Energy bounds for the spin-1 XX–Heisenberg chain with bronze-mean bonds

An infinite chain has spins Sₙ of length 1 (ħ = 1). A bond of type A adds 0.5 (SˣₙSˣₙ₊₁ + SʸₙSʸₙ₊₁) to H, and one of type B adds Sₙ·Sₙ₊₁. The letters are those of the infinite word that A → AAAB, B → A generates. Bound the ground-state energy per site, e.

Bounds are rounded outwards (lower ones down, upper ones up). Gaps come from the printed bounds.

The word begins AAABAAABAAABAAAABAAABAAA. The letter counts transform by [[3, 1], [1, 0]], with leading eigenvalue (3 + √13)/2, so A and B have frequencies (1 + √13)/6 and (5 − √13)/6. Counting longer words in the substituted ones gives theirs likewise. Share each term equally among the windows of three spins that hold it. H is the sum of the windows' operators, so e is at least the mean of their lowest levels.

bonds | frequency | operator | lowest level
AA | (−2 + √13)/3 | 0.25 (Sˣ₁Sˣ₂ + Sʸ₁Sʸ₂) + 0.25 (Sˣ₂Sˣ₃ + Sʸ₂Sʸ₃) | −√6/4 ≈ −0.6124
AB | (5 − √13)/6 | 0.25 (Sˣ₁Sˣ₂ + Sʸ₁Sʸ₂) + 0.5 S₂·S₃ | −1.1330
BA | (5 − √13)/6 | 0.5 S₁·S₂ + 0.25 (Sˣ₂Sˣ₃ + Sʸ₂Sʸ₃) | −1.1330

So e ≥ −0.8544.

On four spins equal shares give −0.8354. Shares may depend on the word, if they still add up along the chain. These optimized and rounded ones do better:

bonds | frequency | operator | lowest level
AAA | (−3 + √13)/2 | 0.1 (Sˣ₁Sˣ₂ + Sʸ₁Sʸ₂) + 0.3 (Sˣ₂Sˣ₃ + Sʸ₂Sʸ₃) + 0.1 (Sˣ₃Sˣ₄ + Sʸ₃Sʸ₄) | −0.5910
AAB | (5 − √13)/6 | 0.1 (Sˣ₁Sˣ₂ + Sʸ₁Sʸ₂) + 0.1 (Sˣ₂Sˣ₃ + Sʸ₂Sʸ₃) + 0.1 S₃·S₄ | −0.3955
ABA | (5 − √13)/6 | 0.3 (Sˣ₁Sˣ₂ + Sʸ₁Sʸ₂) + 0.8 S₂·S₃ + 0.3 (Sˣ₃Sˣ₄ + Sʸ₃Sʸ₄) | −1.9426
BAA | (5 − √13)/6 | 0.1 S₁·S₂ + 0.1 (Sˣ₂Sˣ₃ + Sʸ₂Sʸ₃) + 0.1 (Sˣ₃Sˣ₄ + Sʸ₃Sʸ₄) | −0.3955

So e ≥ −0.8143.

On five spins equal shares give −0.8173. These optimized and rounded ones do better:

bonds | frequency | operator | lowest level
AAAA | (−7 + 2√13)/3 | 0.02 (Sˣ₁Sˣ₂ + Sʸ₁Sʸ₂) + 0.22 (Sˣ₂Sˣ₃ + Sʸ₂Sʸ₃) + 0.24 (Sˣ₃Sˣ₄ + Sʸ₃Sʸ₄) + 0.02 (Sˣ₄Sˣ₅ + Sʸ₄Sʸ₅) | −0.58697
AAAB | (5 − √13)/6 | 0.02 (Sˣ₁Sˣ₂ + Sʸ₁Sʸ₂) + 0.04 (Sˣ₂Sˣ₃ + Sʸ₂Sʸ₃) + 0.02 (Sˣ₃Sˣ₄ + Sʸ₃Sʸ₄) + 0.02 S₄·S₅ | −0.12439
AABA | (5 − √13)/6 | 0.2 (Sˣ₁Sˣ₂ + Sʸ₁Sʸ₂) + 0.32 (Sˣ₂Sˣ₃ + Sʸ₂Sʸ₃) + 0.48 S₃·S₄ + 0.14 (Sˣ₄Sˣ₅ + Sʸ₄Sʸ₅) | −1.48685
ABAA | (5 − √13)/6 | 0.14 (Sˣ₁Sˣ₂ + Sʸ₁Sʸ₂) + 0.48 S₂·S₃ + 0.32 (Sˣ₃Sˣ₄ + Sʸ₃Sʸ₄) + 0.2 (Sˣ₄Sˣ₅ + Sʸ₄Sʸ₅) | −1.48685
BAAA | (5 − √13)/6 | 0.02 S₁·S₂ + 0.02 (Sˣ₂Sˣ₃ + Sʸ₂Sʸ₃) + 0.06 (Sˣ₃Sˣ₄ + Sʸ₃Sʸ₄) + 0.02 (Sˣ₄Sˣ₅ + Sʸ₄Sʸ₅) | −0.14909

So e ≥ −0.7960.

From above, cut the chain into blocks in symmetrized ground states, so that cut bonds average to zero. For example, open blocks have ground energies −0.707 for A, −2.000 for B, −1.787 for AAA, −2.891 for AAB and −2.673 for ABA. Optimized cuts give e ≤ −0.629 for blocks of up to 2 spins, −0.695 for 4, −0.721 for 6, −0.734 for 8 and −0.741 for 10. With up to six, the main blocks are AABAA (28% of the spins), BAAAB (28%) and AAAB (18%). After 6 substitutions A and B become blocks of 1549 and 469 spins that tile the chain with the frequencies of A and B. On them, matrix-product states of bond dimension 16 have energies of at most −1198.58 and −361.60, so the mean energy over the mean length gives e ≤ −0.773.

In the optimized lower bounds below, each window may pass to the next any operator on their common spins, which can beat the shares printed above. A gap is the distance to −0.773, as a fraction of |e| ≈ 0.773.

spins | words | equal shares | gap | optimized | gap | time
3 | 3 | −0.8544 | 11% | −0.838 | 8.4% | 0.2 s
4 | 4 | −0.8354 | 8.1% | −0.809 | 4.7% | 0.5 s
5 | 5 | −0.8173 | 5.7% | −0.792 | 2.5% | 4 s

Hence −0.792 ≤ e ≤ −0.773. The lower bound comes from the optimized windows of five spins in this table, by a separate certificate that is not printed.